Lowest energy at 6 flux quanta per cell in an oblique lattice with plane group p2

A spinless charge in the infinite plane has H = (−i∇ − A)² + V, with

V = −0.3 C₁ − 0.2 C₂
C₁ = cos y
C₂ = cos(x + y)

The coordinates are the phases bᵢ·r of the cell's reciprocal basis, so ∇² = ∂x² + 0.5∂x∂y + 1.25∂y², with energies in units of ħ²b₁²/2m. Reciprocal vectors G = (h, j) have integer entries, and |G|² = h² + 0.5hj + 1.25j². Lengths are in units of 1/b₁. The field B = curl A is uniform, and B times the cell's area is 2π × 6. Bound the bottom E₀ of the spectrum.

Bounds are rounded outwards (lower ones down, upper ones up) unless marked ≈, and the factors exp(−X/2) and √(1 − exp(−X)) below are rounded up. Percentages come from the printed numbers.

The cell's area is 4π²/√1.1875, so B ≈ 1.0406105, and without V the Landau levels are (2n + 1)B. Term by term, V ≥ v = −(0.3×1 + 0.2×1) = −0.5. Hence E₀ ≥ B + v ≥ 0.540. By the diamagnetic inequality, E₀ is also at least its value with no field, which plane waves put above −0.043. To mix the two, let K = (−i∇ − A)² ≥ B and write H = 0.9K + (0.1K + V). The bracket is at least the bottom of −0.1∇² + V, which plane waves put above −0.253. So E₀ ≥ 0.9B − 0.253 ≥ 0.683, better than either.

Let P project on the lowest Landau level. It turns a wave exp(iG·r) into exp(−X/2) times a unitary, with X = |G|²/2B. These are the waves of V and V²:

wave | G² | sum of coefficients' sizes ≤ | X | exp(−X/2) ≤
C₁ | 1.25 | 1 | 0.6006 | 0.741
C₂ | 2.75 | 1 | 1.32 | 0.517
C₃ = cos x | 1 | 1 | 0.480 | 0.787
C₄ = cos 2y | 5 | 1 | 2.402 | 0.301
C₅ = cos(x + 2y) | 7 | 1 | 3.36 | 0.187
C₆ = cos(2x + 2y) | 11 | 1 | 5.29 | 0.072

So ‖PVP‖ ≤ 0.3×0.741 + 0.2×0.517 = 0.3257. Each wave leaks out of the level with amplitude √(1 − exp(−X)), so the squared coupling to higher levels is at most (0.3×0.672 + 0.2×0.857)² ≤ 0.140. It's also at most ‖PV²P‖, and
V² = 0.065 + 0.06 C₃ + 0.045 C₄ + 0.06 C₅ + 0.02 C₆
makes that at most 0.065 + 0.06×0.787 + 0.045×0.301 + 0.06×0.187 + 0.02×0.072 ≤ 0.139. The two blocks of H are at least B − 0.3257 ≥ 0.7149 and 3B + v ≥ 2.6218. The 2×2 matrix with that diagonal and squared coupling 0.139 gives E₀ ≥ 0.644, which is no improvement. From above, the level's Gaussian state damps each wave by exp(−X). Centred at (0, 0)π, where C₁ ≈ 1.00 and C₂ ≈ 1.00, it gives E₀ ≤ 0.823.

The unitaries for (1, 0) and (0, 1) commute up to exp(±2πi × 1/6), so they reduce to 6×6 clock and shift matrices, times phases exp(iθ₁) and exp(iθ₂). Now let P keep N levels. At each θ, Ritz's method gives an upper bound. Any E < (2N + 1)B + v is a lower one if no eigenvalue falls below it on subtracting [PV²P − (PVP)²]/[(2N + 1)B + v − E] (Schur). The best state's energy is stationary in θ, so a grid of half-spacing δ misses it by at most ½Σ|V(G)|(|h| + |j|)²δ² ≈ 0.550δ², an allowance that the lower bounds include.

N | (2N + 1)B + v | E₀ ≥ | E₀ ≤ | width/(B − E₀) | allowance for θ | time
1 | 2.62 | 0.760 | 0.781 | 7.7% | 0.00047 | 0.3 s
2 | 4.70 | 0.7681 | 0.7734 | 2.0% | 5.2×10⁻⁵ | 0.99 s
4 | 8.87 | 0.76909 | 0.76931 | 0.081% | 5.2×10⁻⁵ | 1.5 s
8 | 17.19 | 0.769113 | 0.769166 | 0.020% | 5.2×10⁻⁵ | 3.0 s

So 0.769113 ≤ E₀ ≤ 0.769166, and the lattice lowers the energy by between 0.271444 and 0.271498. The lowest level's upper bound alone finds 96% of the proved 0.271444. At other fields:

flux quanta | B | E₀ | B − E₀
0 | 0 | [−0.043, −0.042] | [0.042, 0.043]
3 | 0.5203 | [0.329, 0.330] | [0.190, 0.192]
6 | 1.0406105 | [0.769113, 0.769166] | [0.271444, 0.271498]
12 | 2.0812 | [1.721, 1.724] | [0.357, 0.361]